Moment bounds for ions of spin 1/2 and 1 joined by a ligand at 100°

The cluster has five orbitals and seven electrons, with model parameters in eV:
- ion A: orbital d₁ at ε = −5; U = 8
- ligand L: orbitals x and y at ε = −8; U = 4, J = 0.8
- ion B: orbitals d₁ and d₂ at ε = −11; U = 8, J = 1
Each atom has Σ εᵢnᵢ + U Σ nᵢ↑nᵢ↓, plus Kanamori's (U − 5J/2)nᵢnⱼ − 2J Sᵢ·Sⱼ + J(c†ᵢ↑c†ᵢ↓cⱼ↓cⱼ↑ + h.c.) for each pair of its orbitals. The hopping −t Σσ (c†ᵢσ cⱼσ + h.c.) has t = 0.46 for A(d₁)–L(x); t = −0.46 for B(d₁)–L(x); t = 0.39 for A(d₁)–L(y) and B(d₁)–L(y); t = 0.1 for A(d₁)–B(d₁).

E(S) is this finite model's lowest energy with total spin S, measured from −38 eV, the rounded minimum without hopping. Do high-degree operators on single atoms or bilinears between atoms give the better lower bound?

Bounds are rounded outwards (lower ones down, upper ones up). Gaps and percentages come from the printed numbers, and those marked ≤ are rounded up.

Writing n(s) for n electrons with spin s, the interacting atoms have these lowest energies at and near their fillings:
- A: 0(0) at 0; 1(1/2) at −5; 2(0) at −2
- L: 2(0) at −12.8; 2(1) at −14.4; 3(1/2) at −16; 4(0) at −16
- B: 1(1/2) at −11; 2(0) at −15; 2(1) at −17; 3(1/2) at −14

Without hopping, a lowest state has 1(1/2) on A, 4(0) on L and 2(1) on B, at −5 − 16 − 17. With it, numerical eigenvectors give E(1/2) ≤ −0.23670 and E(3/2) ≤ −0.23072. For certified lower bounds we minimize ⟨H⟩ over symmetric moments that make ⟨X†Y⟩ positive semidefinite for X and Y in one list for the whole cluster, in a state annihilated by Σnᵢ − 7, by the total Sᶻ − S and S⁺, and by operators that lead to an impossible sector. The list always has 1, c, c† and the bilinears within each atom.

One route adds the bilinears between atoms, which gives the D, Q and G conditions. The other makes each interacting atom's density matrix positive, and adds the spin-½ parts of its cubic operators c†cc and quintic ones c†c†ccc, with adjoints, in which just one orbital, a hopping one, appears an odd number of times. For example, with L's orbitals numbered in order, the commutator of c₁↑ with that atom's energy is −8c₁↑ + 4n₁↓c₁↑ + 1.6n₂↑c₁↑ + 2.4n₂↓c₁↑ − 0.8S⁻₂c₁↓ + 0.8c†₁↓c₂↓c₂↑. Spin dressing adds Sᶻc↑ + S⁻c↓, with an ion's spin and another atom's hopping electron.

constraints | moments for each S | seconds | E(1/2) ≥ | E(3/2) ≥ | gap/|E(1/2)|
atomic density matrices | 127, 127 | 0.2 | −0.415 | −0.2324 | 75%
those + cubic | 277, 277 | 0.5 | −0.2484 | −0.23074 | 4.9%
those + cubic + quintic | 549, 549 | 1.8 | −0.2478 | −0.23073 | 4.7%
DQG | 273, 273 | 0.3 | −0.23672 | −0.23073 | ≤0.01%
DQG + atomic density matrices | 285, 285 | 0.8 | −0.23672 | −0.23073 | ≤0.01%
both routes | 645, 645 | 2.3 | −0.23671 | −0.23073 | ≤0.01%
both + spin dressing | 847, 847 | 6.4 | −0.23671 | −0.23073 | ≤0.01%

For the doublet, which hopping takes down to −0.237 eV, DQG ends within 0.02 meV, while the atomic route leaves 11.1 meV. The trial states put the quartet 5.98 meV above the doublet, and the table proves at least 5.97 meV. These are some uncertified optimal moments for S = 1/2, each rounded on its own, where a hop is Σσ (c†c + h.c.).

mean of | first row | with cubic | DQG | last row | trial state, symmetrized
electrons in A(d₁) | 1.000 | 1.033 | 1.035 | 1.035 | 1.035
electrons in L(x) | 1.922 | 1.952 | 1.956 | 1.956 | 1.956
electrons in L(y) | 1.990 | 1.969 | 1.973 | 1.973 | 1.973
electrons in B(d₁) | 1.000 | 1.040 | 1.035 | 1.035 | 1.035
electrons in B(d₂) | 1.088 | 1.005 | 1.000 | 1.000 | 1.000
spin squared on A | 0.750 | 0.725 | 0.723 | 0.723 | 0.723
spin squared on B | 1.886 | 1.941 | 1.955 | 1.955 | 1.955
hop A(d₁)–L(x) | 0.523 | 0.319 | 0.296 | 0.296 | 0.296
hop A(d₁)–L(y) | 0.073 | 0.235 | 0.222 | 0.222 | 0.222
hop A(d₁)–B(d₁) | 1.474 | 0.171 | 0.093 | 0.093 | 0.093
hop L(x)–B(d₁) | −0.520 | −0.313 | −0.296 | −0.296 | −0.296
spin product of A and B | −0.920 | −0.940 | −0.947 | −0.947 | −0.947

Scaling every hopping changes the comparison as follows, leaving out S = 3/2 (within 1 meV throughout).

S | factor | E(S) ≤ | with cubic | gap | DQG | gap
1/2 | 0.25 | −0.015359 | −0.01556 | 1.3% | −0.015360 | ≤0.01%
1/2 | 0.5 | −0.060997 | −0.0625 | 2.5% | −0.060998 | ≤0.01%
1/2 | 2 | −0.85654 | −0.9452 | 10% | −0.85667 | 0.015%
1/2 | 4 | −2.71483 | −3.156 | 16% | −2.71562 | 0.029%